A band-filling lower bound for the infinite-U Hubbard model on the diamond lattice at n = 1/4

Spin-½ electrons move on an infinite three-dimensional lattice with sites A and B in each cell, and the operators c are projected so that no site is doubly occupied. Each cell's bonds, with the far end's cell offset in brackets, are A–B, B–A(1,0,0), B–A(0,1,0), B–A(0,0,1). Each site has four bonds.

  H = −Σ_bonds t T_ij,

with T_ij = Σ_σ (c†_iσ c_jσ + h.c.) and n_i = n_i↑ + n_i↓. Here t = 1. There are n = 1/4 electrons per site, or 1/2 per cell, and e is the ground-state energy per site. How well does Pauli's principle for the projected operators bound e?

Bounds are rounded outwards (lower ones down, upper ones up), and a tiny safety margin can shift even round values. Gaps come from the printed numbers.

All sites are equivalent, so a ground state averaged over lattice symmetries and spin rotations has ⟨n_iσ⟩ = 1/8. The projected operators obey {c_iσ, c†_jσ} = δ_ij (1 − n_i,−σ), so a level ε of the hopping matrix holds at most 7/8 of an electron of each spin. For any μ,
  e ≥ 0.25μ + 2 avg f(ε), with f = min(0, τ) and τ = (7/8)(ε − μ),
where avg is the mean over the levels.

At wave vector k the levels solve ε² − 4 − 2 cos k₁ − 2 cos k₂ − 2 cos k₃ − 2 cos(k₁ − k₃) − 2 cos(k₁ − k₂) − 2 cos(k₂ − k₃) = 0. Let w sum the products of t over the walks of j steps from A to each site. By j:
    1: 1 on B(−1,0,0), B(0,−1,0), B(0,0,−1), B. Σw² = 4.
    2: 4 on A; 1 on A(−1,0,0), A(−1,0,1), A(−1,1,0), A(0,−1,0), A(0,−1,1), A(0,0,−1), A(0,0,1), A(0,1,−1), A(0,1,0), A(1,−1,0), A(1,0,−1), A(1,0,0). Σw² = 28.
    3: 7 on 4 sites; 2 on 12 sites; 1 on 12 sites. Σw² = 256.
    4: 28 on A; 12 on 12 sites; 4 on 6 sites; 2 on 24 sites; 1 on 12 sites. Σw² = 2716.
    5: 64 on 4 sites; 30 on 12 sites; 17 on 12 sites; 6 on 16 sites; 3 on 24 sites; 2 on 12 sites; 1 on 12 sites. Σw² = 31504.
    6: 256 on A; 141 on 12 sites; 72 on 6 sites; 42 on 24 sites; 24 on 12 sites; 9 on 24 sites; 6 on 8 sites; 3 on 48 sites; 1 on 12 sites. Σw² = 387136.
The moment M_j = avg ε^j is (−1)^j w at the start, and M_2j = Σw². So M_2 = 4, M_4 = 28, M_6 = 256 and M_8 = 2716, and odd ones vanish.

A site's |t| add up to 4, so x = ε/4 lies in [−1, 1], and any polynomial p(x) ≤ f there gives a bound. It suffices that p ≤ 0 and p ≤ τ, which exact root isolation confirms. The mean of x^j is M_j/4^j, shown rounded where it is long.
  μ = −4: τ = 0.875ε + 3.5, p = −0.001, and −1 + 2(−0.001) gives e ≥ −1.0020.
  μ = −2.4: τ = 0.875ε + 2.1, p = −1.068x⁴ + 0.807x³ + 0.131x² − 0.107x − 0.02, and −0.6 + 2(−0.02 + 0.131 × 0.25 − 1.068 × 0.10938) gives e ≥ −0.8082.
  μ = −2.6: τ = 0.875ε + 2.275, p = −0.718x⁶ + 1.185x⁵ − 0.34x⁴ − 0.266x³ + 0.111x² + 0.015x − 0.008, and −0.65 + 2(−0.008 + 0.111 × 0.25 − 0.34 × 0.10938 − 0.718 × 0.0625) gives e ≥ −0.7747.
For the last, with each entry rounded from its exact value:
ε | τ | f | p
−4 | −1.225 | −1.225 | −1.889
−3 | −0.350 | −0.350 | −0.361
−2 | 0.525 | 0 | −0.024
−1 | 1.400 | 0 | −0.003
0 | 2.275 | 0 | −0.008
1 | 3.150 | 0 | −0.002
2 | 4.025 | 0 | −0.001
3 | 4.900 | 0 | −0.001
4 | 5.775 | 0 | −0.021

Upper bounds come from trial states. Uncorrelated sites, filled at random, have energy 0. A Fermi sea with one fixed spin direction on each site (a net spin of 0.12 per site) gives e ≤ −0.6265. Separate rods holding 3/4 of the bonds, in matrix-product states of bond dimension 50, give e ≤ −0.5422. A gap is the distance from a lower bound to −0.6265, relative to the energy 0.6265 gained over the uncorrelated sites.

Higher degrees use longer walks:
highest degree allowed | μ | lower bound | gap | seconds
2 | −4 | −1.0020 | 60% | 0.1
4 | −2.4 | −0.8082 | 29% | 0.1
6 | −2.6 | −0.7747 | 24% | <0.1
8 | −2.38 | −0.7570 | 21% | 0.1
12 | −2.35 | −0.7420 | 18% | 0.2
16 | −2.34 | −0.7368 | 18% | 0.3
24 | −2.28 | −0.7303 | 17% | 0.4

Without the projection, the degree-24 bound on the free band is −0.7513, a gap of 20%.

Anderson's bound instead spreads one cell of H − μN over equivalent terms of an operator h on the sites A000 B000 A001 B001 A010 A100, numbered from 1, and takes its lowest level over all particle numbers. Sites are named by position, so B100 is site B of cell (1,0,0). The best weights, at μ = −2.54, round to
  h = −2.22(T_12 + T_25 + T_26)/3 − 1.21 T_23 − 0.57 T_34 + 1.12(n_1 + n_5 + n_6)/3 + 2.43 n_2 + 1.17 n_3 + 0.36 n_4.
With 0, 1, 2, … electrons the lowest levels are about 0.00, −0.519, −0.518, −0.21, 0.33, 1.50, 5.08. The proved minimum gives e ≥ [−0.5195 − 2.54 × 0.5]/2 ≥ −0.8948. A separate certificate, not shown, has less rounded coefficients, and its own minimum over all particle numbers gives −0.8944.
Below, n varies, and new upper bounds are from mean-field states.
n | no projection | degree 24 | cluster | upper bound
1/8 | −0.4191 | −0.4157 | −0.5001 | −0.3720
1/4 | −0.7513 | −0.7303 | −0.8944 | −0.6265
1/2 | −1.2650 | −1.1445 | −1.1690 | −0.8988
3/4 | −1.6306 | −1.0521 | −0.8716 | −0.6265
7/8 | −1.7491 | −0.6547 | −0.5001 | −0.3720
The cluster beats the degree-24 bound at n = 3/4 and 7/8.

Result: −0.7303 ≤ e ≤ −0.6265, a gap of 17%. The lower bound comes from band filling at degree 24, by a separate certificate that is not shown.